Moment hierarchy for a compass-type model on a four-coordinated hexagonal net, K = (−1, −1)

Spins 1/2 with Pauli matrices σ = (X, Y, Z) sit on an infinite four-coordinated hexagonal net. Its 3D cell has six sites (A1 to A6), and A6(1,0,−1) is A6 shifted by (1,0,−1) cells. Each cell's twelve bonds form two symmetry classes:
class 1, K₁ = −1: x-bonds A1–A6(1,0,−1), A2–A3(0,0,−1), A4–A5(0,−1,−1); y-bonds A1–A6(1,0,0), A2–A3, A4–A5(0,−1,0) (making chains)
class 2, K₂ = −1: z-bonds A1–A2, A1–A4, A2–A4, A3–A5, A3–A6, A5–A6 (making triangles)
H = Σ K σᵞᵢσᵞⱼ counts each bond once. Here γ is the bond's own axis. Bound the ground-state energy per site, e.

Bounds and proved ranges are rounded outwards (lower ends down, upper ends up), and a tiny safety margin can shift even round values. Gaps and percentages come from the printed numbers.

Let k₁, k₂ be the means of ⟨σᵞσᵞ⟩ over each class. Then e = −k₁ − k₂. A symmetry that permutes the bonds' axes permutes X, Y and Z with them, by a rotation that includes time reversal if the permutation is odd. Squares give a first bound. Products are symmetrized, so that anticommuting strings cancel, and a string outside H is bounded by ±1.
Call A1 site 0 and A6(1,0,−1), A6(1,0,0), A2, A4 sites 1 to 4, with T₁ = X₀X₁+Y₀Y₂ and T₂ = Z₀Z₃+Z₀Z₄. For V = −2.2 + 0.8 T₁ + T₂,
  0 ≤ V² = 4.84 − 3.52 T₁ − 4.4 T₂ + 0.64 T₁² + 1.6 T₁T₂ + T₂².
On average T₁ = 2k₁, T₂ = 2k₂, T₁² = 2, T₁T₂ = 0 and T₂² = 2 + 2k₂, so −7.04 k₁ − 6.8 k₂ ≥ −8.12.
Multiplying by 0.142 gives e ≥ −1.15304 + R, with the remainder R = −0.00032 k₁ − 0.0344 k₂. Since k₁ ≤ 1 and k₂ ≤ 1, R ≥ −0.03472. So e ≥ −1.1878.

Any state bounds e from above. These repeat a unit along the given cell vectors, perhaps with commuting or disjoint gates on top, so that interval arithmetic can evaluate them on the infinite lattice.
optimized unit | repeated by | e ≤
six unentangled spins | (1,0,0) (0,1,0) (0,0,1) | −1 + 10⁻⁶
six spins with 12 commuting gates exp(−iθSᶻSᶻ), one a bond, in local axes | (1,0,0) (0,1,0) (0,0,1) | −1.1211
one 12-site cluster | (1,0,0) (0,1,0) (0,0,2) | −1.0723
one 12-site cluster joined by three 4-site gates | (1,0,0) (0,1,1) (0,0,2) | −1.1234

The matrix ⟨P†Q⟩ over any list of operators is positive semidefinite in every state. A ground state averaged over symmetries keeps its energy, so entries can be equated under translations and 24 point operations, and many vanish or coincide by spin symmetries and time reversal. Optimizing over the remaining entries, or moments, is a semidefinite program, whose dual certificate is verified in interval arithmetic. The list is centred on A1, with 1 included, and reach is the sum of an operator's sites' distances from the centre, in bonds. For example, with A1, A6(1,0,−1), A6(1,0,0), A2 as sites 0 to 3, the matrix's real part includes
P \ Q | X₀ | X₁ | iY₀Z₃ | iZ₀Y₂
X₀ | 1 | k₁ | −k₂ | k₁
X₁ | k₁ | 1 | 0 | 0
iY₀Z₃ | −k₂ | 0 | 1 | 0
iZ₀Y₂ | k₁ | 0 | 0 | 1

rung | operators added (how many) | moments | e ≥ | relative gap to −1.1234 | uncertified k₁, k₂ | seconds
1 | X, Y, Z to reach 1 (15); H's own bond strings to reach 1 (4) | 2 | −1.1816 | 5.2% | 0.35, 0.83 | <0.1
2 | X, Y, Z to reach 6 (627); H's own bond strings to reach 10 (195) | 407 | −1.1816 | 5.2% | 0.35, 0.83 | 0.8
3 | other Pauli strings on bonds to reach 12 (2712) | 413 | −1.1816 | 5.2% | 0.35, 0.83 | 0.8
4 | products of spins two steps apart to reach 11 (5931) | 420 | −1.1720 | 4.3% | 0.35, 0.82 | 0.8
5 | three-spin products to reach 7 (1836) | 723 | −1.1337 | 0.92% | 0.28, 0.85 | 2
6 | H's own bond strings to reach 12 (339); three-spin products to reach 10 (4644) | 1489 | −1.1333 | 0.88% | 0.28, 0.85 | 17
Three-spin products live on connected triples.

Starting from rung 5's −1.1337, each group of operators is either dropped or extended by one shell, and the extensions' gains were used to choose rung 6:
operators | e ≥ if dropped | next reach (how many) | moments | e ≥ if extended
X, Y, Z | −1.1337 | not run | – | –
H's own bond strings | −1.1407 | 11 (313) | 975 | −1.1336
other Pauli strings on bonds | −1.1337 | not run | – | –
products of spins two steps apart | −1.1337 | not run | – | –
three-spin products | −1.1720 | 8 (2538) | 792 | −1.1337
Dropping three-spin products costs most, 0.0383 or 372% of that rung's gap. Adding products of spins two steps apart gained 0.0096 at first, but none of that is lost by dropping them now.

Rung 6 raises the −1.1878 worked out above to −1.1333, with a separate certificate that isn't printed. So −1.1333 ≤ e ≤ −1.1234, which is 0.1234 to 0.1333 below the unentangled state's −1. Diagonalizing 12 sites with periods (1,0,0) (0,1,0) (0,0,2) gives an uncertified −1.1475, which the lower bound rules out for the infinite lattice. Minimizing and maximizing a mean under rung 5 and e ≤ −1.1234 bounds it too.
symmetry-averaged mean | rung 6, uncertified | best trial state | proved range
k₁ | 0.280 | 0.244 | 0.200 to 0.364
k₂ | 0.853 | 0.880 | 0.760 to 0.923

At other values of K₂, rung 5 and a state with commuting gates, its repeating unit and angles chosen afresh for each row, give these bounds, beside the rung's uncertified means:
K₂ | e ≥ | e ≤ | relative gap | k₁ | k₂
−1.75 | −1.8232 | −1.8207 | 0.14% | 0.15 | 0.96
−1.5 | −1.5861 | −1.5821 | 0.25% | 0.18 | 0.94
−1.25 | −1.3547 | −1.3480 | 0.50% | 0.22 | 0.91
−0.75 | −0.9341 | −0.9075 | 2.9% | 0.39 | 0.73
−0.5 | −0.7787 | −0.6823 | 14% | 0.53 | 0.50
0 | −0.6499 | −0.6249 | 4.0% | 0.65 | 0.00